An interlayer exciton in a magnetic field

The carriers' planes are d = 0.2 apart, so v = 1/√(r² + 0.04). In excitonic units the relative motion in the continuum plane has H = −½∇² + V, with V = −v + 0.125r² for equal masses and zero pseudomomentum in a field B = 1. Enclose E, the lowest level with angular momentum m = 3.

Bounds are rounded outwards (lower ones down, upper ones up), and coefficients so as to lower each tangent and raise the parabola. Gaps and percentages come from the printed numbers.

On radial functions, with measure r dr, H = −½(d²/dr² + (1/r)d/dr) + 4.5/r² + V. Near 0, v ≈ 5 − 62.5r², and far out v ≈ 1/r − 0.02/r³. Since V ≥ −1/r, the Coulomb level with no nodes, n = 7/2, gives E ≥ −1²/(2·3.5²) = −2/49. V is convex in 1/r, so it lies above its tangent at r = 2.5, 2.341 − 4.897/r. Hence E ≥ 2.341 − 4.897²/(2·3.5²) ≥ 1.362. V is concave in r², so it lies below the parabola −0.553 + 0.1502r² that touches at r = 2.7. Its frequency is ω = √0.3004, so E ≤ −0.553 + 4ω ≤ 1.64.

The positive function ψ = r³ (r + 29)^(435) exp(−15.22r) has
  Hψ/ψ = V − 115.8242 + 0.77/r + 6673.2/(r + 29) − 94395/(r + 29)².
Interval arithmetic shows that this exceeds 1.57 everywhere, so by Barta's theorem E does too.
Some values, each from the unrounded v:
r | r·v | V | tangent | parabola | Hψ/ψ
0.08 | 0.371 | −4.64 | −58.9 | −0.552 | 7.01
0.3 | 0.832 | −2.76 | −14.0 | −0.539 | 1.78
0.7 | 0.962 | −1.31 | −4.65 | −0.479 | 1.64
1 | 0.981 | −0.856 | −2.56 | −0.403 | 1.65
2 | 0.995 | 0.00248 | −0.108 | 0.0478 | 1.60
3 | 0.998 | 0.792 | 0.709 | 0.799 | 1.58
4 | 0.999 | 1.75 | 1.12 | 1.85 | 1.66
7 | 1.00 | 5.98 | 1.64 | 6.81 | 2.80
10 | 1.00 | 12.4 | 1.85 | 14.5 | 5.70

Temple's E ≥ ⟨H⟩ − variance/(ρ − ⟨H⟩) needs a floor ρ under all but one level of m = 3. The tangent at r = 2.9, with n = 9/2, gives 3.152 − 7.091²/(2·4.5²) ≥ 1.91. Counting nodes in a staircase below V gives ρ = 2.58. The trial φ = r³ (1 + 1.8r)exp(−1.8r) has Hφ = r³ (12.96 − 2.916r)exp(−1.8r) + Vφ, so ⟨H⟩ ≈ 1.08000 − 0.41686 + 0.99023 = 1.65337, the first term being kinetic, with variance 0.125. Subtracting 0.125/0.927 gives E ≥ 1.51.

Lehmann's and Ritz's bounds from r³ (1 + αr)exp(−αr), with a geometric sequence of α chosen afresh in each row. The moments (uncertified) are Ritz's, and the variance is that of the mixture with the highest Temple bound. Gaps are relative to the last ⟨v⟩.
functions | first α | ratio | ⟨r⟩ | ⟨v⟩ | variance | lower | upper | gap/⟨v⟩ | seconds, given the α
1 | 1.8 | – | 2.67 | 0.417 | 0.12 | 1.51 | 1.66 | 0.36 | 0.006
2 | 2 | 1.3 | 2.66 | 0.410 | 0.047 | 1.570 | 1.620 | 0.12 | 0.008
3 | 2.3 | 1.2 | 2.62 | 0.413 | 0.017 | 1.588 | 1.605 | 0.041 | 0.009
5 | 2 | 1.2 | 2.59 | 0.414 | 0.0097 | 1.5953 | 1.5995 | 0.010 | 0.01
8 | 1 | 1.2 | 2.60 | 0.413 | 8.3e-4 | 1.59808 | 1.59864 | 0.0014 | 0.02
12 | 0.9 | 1.2 | 2.60 | 0.413 | 2.5e-5 | 1.598541 | 1.598565 | 5.8e-5 | 0.02
17 | 0.5 | 1.2 | 2.60 | 0.413 | 9.8e-6 | 1.5985551 | 1.5985636 | 2.1e-5 | 0.03

So 1.5985551 ≤ E ≤ 1.5985636. Half of the variance comes from r < 3.9 with one function, and from r < 6.4 with 17. Relative to ⟨v⟩, the earlier lower bounds fall short of the best upper one by 397% (Coulomb), 57% (tangent) and 6.9% (Barta).

Varying d:
d | tangent | parabola | lower | upper
0.07 | 1.36 | 1.639 | 1.59688 | 1.59691
0.14 | 1.361 | 1.64 | 1.59758 | 1.59761
0.2 | 1.362 | 1.64 | 1.59855 | 1.59857
0.28 | 1.362 | 1.641 | 1.60031 | 1.60034
0.56 | 1.37 | 1.647 | 1.61033 | 1.61037